11 repelling beads joined by 12 springs

Classical beads a to k move in a plane. Each of the springs ab, bc, cd, cg, de, df, di, fg, fj, gh, gi, jk has the energy r²/2, and each of the 55 pairs of beads adds 1/r, r being their distance. Springs can cross. Enclose the lowest energy E₀.

Bounds are rounded outwards (lower ones down, upper ones up), the best c down, and energies in other dimensions up. Unless stated otherwise, gaps come from the printed bounds, and shares of the gap are rounded so that they add up.

For any w > 0, 1/r ≥ m(w) − wr²/2 with m = (3/2)w^(1/3), and equality at w = 1/r³. Giving each pair a weight w leaves Σ m(w) plus a quadratic form in the positions, with the matrix Ω = L − L(w), where L is the springs' graph Laplacian and L(w) that of the weights. So Ω ⪰ 0 proves E₀ ≥ Σ m(w).

Equal weights. The degrees are 1, 2, 3, 4, 1, 3, 4, 1, 2, 2, 1, and det(λ − L) = λ(λ − 2)²(λ² − 4λ + 1)(λ² − 5λ + 3)(λ⁴ − 11λ³ + 36λ² − 39λ + 11). Its lowest nonzero root, 0.2679, must cover the eigenvalue 11w of L(w), so w = 0.02435 (rounded down) and E₀ ≥ 23.91.

Paths. There are 12, 16, 14, 10, 2, 1 pairs at graph distances D = 1, 2, 3, 4, 5, 6. Try w = c/D³. By Cauchy–Schwarz a pair's r² is at most D times the sum of r² along a shortest path, so it loads each spring there by c/D², shared equally among such paths. The loads, divided by c, are
bc fj: 1 + 3/4 + 6/9 + 5/16 + 2/25 + 1/36 = 2.8369
cd cg df fg: 1 + (10/3)/4 + (25/6)/9 + (10/3)/16 + 1/25 + (1/2)/36 = 2.5585
de gh: 1 + 3/4 + 3/9 + 3/16 = 2.2708
di gi: 1 + (7/3)/4 + (5/3)/9 + (4/3)/16 = 1.8519
ab jk: 1 + 1/4 + 2/9 + 4/16 + 1/25 + 1/36 = 1.79
Loads up to 1 keep Ω ⪰ 0, so c ≈ 0.3525. The unrounded c gives m ≈ 1.0596, 0.5298, 0.3532, 0.2649, 0.2119, 0.1766 and E₀ ≥ 29.38. Testing Ω directly allows c = 0.4407, for 31.65.

Free weights. E is convex in the Gram matrix of the beads, so its minimum in 10 dimensions is easy to find, and its unrounded distances give the best w, here rounded down.
pairs | D | r | w | m | r in 2D
ab jk | 1 | 1.189 | 0.595 | 1.2616 | 1.19
bc fj | 1 | 1.510 | 0.29 | 0.9929 | 1.50
cd cg df fg | 1 | 1.455 | 0.324 | 1.0302 | 1.59
de gh | 1 | 1.344 | 0.411 | 1.1152 | 1.32
di gi | 1 | 1.206 | 0.57 | 1.2437 | 0.94
ac fk | 2 | 2.699 | 0.0508 | 0.5555 | 2.69
bd bg dj gj | 2 | 2.846 | 0.0433 | 0.5267 | 2.94
ce ch ef fh | 2 | 2.491 | 0.0646 | 0.6019 | 2.60
cf | 2 | 2.262 | 0.0864 | 0.6631 | 2.56
ci fi | 2 | 1.790 | 0.174 | 0.8374 | 1.28
dg | 2 | 1.570 | 0.258 | 0.9549 | 1.88
ei hi | 2 | 2.228 | 0.0904 | 0.6732 | 2.26
ad ag dk gk | 3 | 4.002 | 0.0156 | 0.3748 | 4.08
be bh ej hj | 3 | 3.522 | 0.0228 | 0.4253 | 3.59
bf cj | 3 | 3.715 | 0.0195 | 0.4037 | 4.07
bi ij | 3 | 3.186 | 0.0309 | 0.4707 | 2.78
dh eg | 3 | 2.905 | 0.0407 | 0.5160 | 3.20
ae ah ek hk | 4 | 4.527 | 0.0107 | 0.3305 | 4.57
af ck | 4 | 4.885 | 0.00857 | 0.3070 | 5.25
ai ik | 4 | 4.337 | 0.0122 | 0.3453 | 3.97
bj | 4 | 5.093 | 0.00756 | 0.2944 | 5.57
eh | 4 | 4.225 | 0.0132 | 0.3545 | 4.52
aj bk | 5 | 6.224 | 0.00414 | 0.2409 | 6.75
ak | 6 | 7.328 | 0.00254 | 0.2047 | 7.94
Ω has the diagonal 0.274, 0.921, 1.594, 1.955, 0.249, 1.594, 1.955, 0.249, 0.245, 0.921, 0.274, and exact elimination finds only the positive pivots 0.274, 0.322, 0.334, 1.04, 0.05, 0.881, 0.142, 0.003, 0.006, 0.009. So E₀ ≥ 33.55. Weights of 14 digits (<0.01 s) give 33.57, and with the best of 150 descents in 2D,
33.57 ≤ E₀ ≤ 34.05.

Relative to the upper bound, the gap is 30% with equal weights, 14% with paths, 7.0% with the best c and 1.4% with free weights. The relaxed optimum spans 3 dimensions (numerically), with Σx² = 42.4, 10.2, 5.54 along its principal axes. The trial has Σx² = 50.3, 12.0. Of the gap, from unrounded values, 4.4% is the quadratic form Ω, and the tangents lose 95.6%, led by the rows of ci (36.3%), di (30.1%) and dg (7.2%). The best energies found in 1D (44.24) and in 3D (33.58) obey the same bound.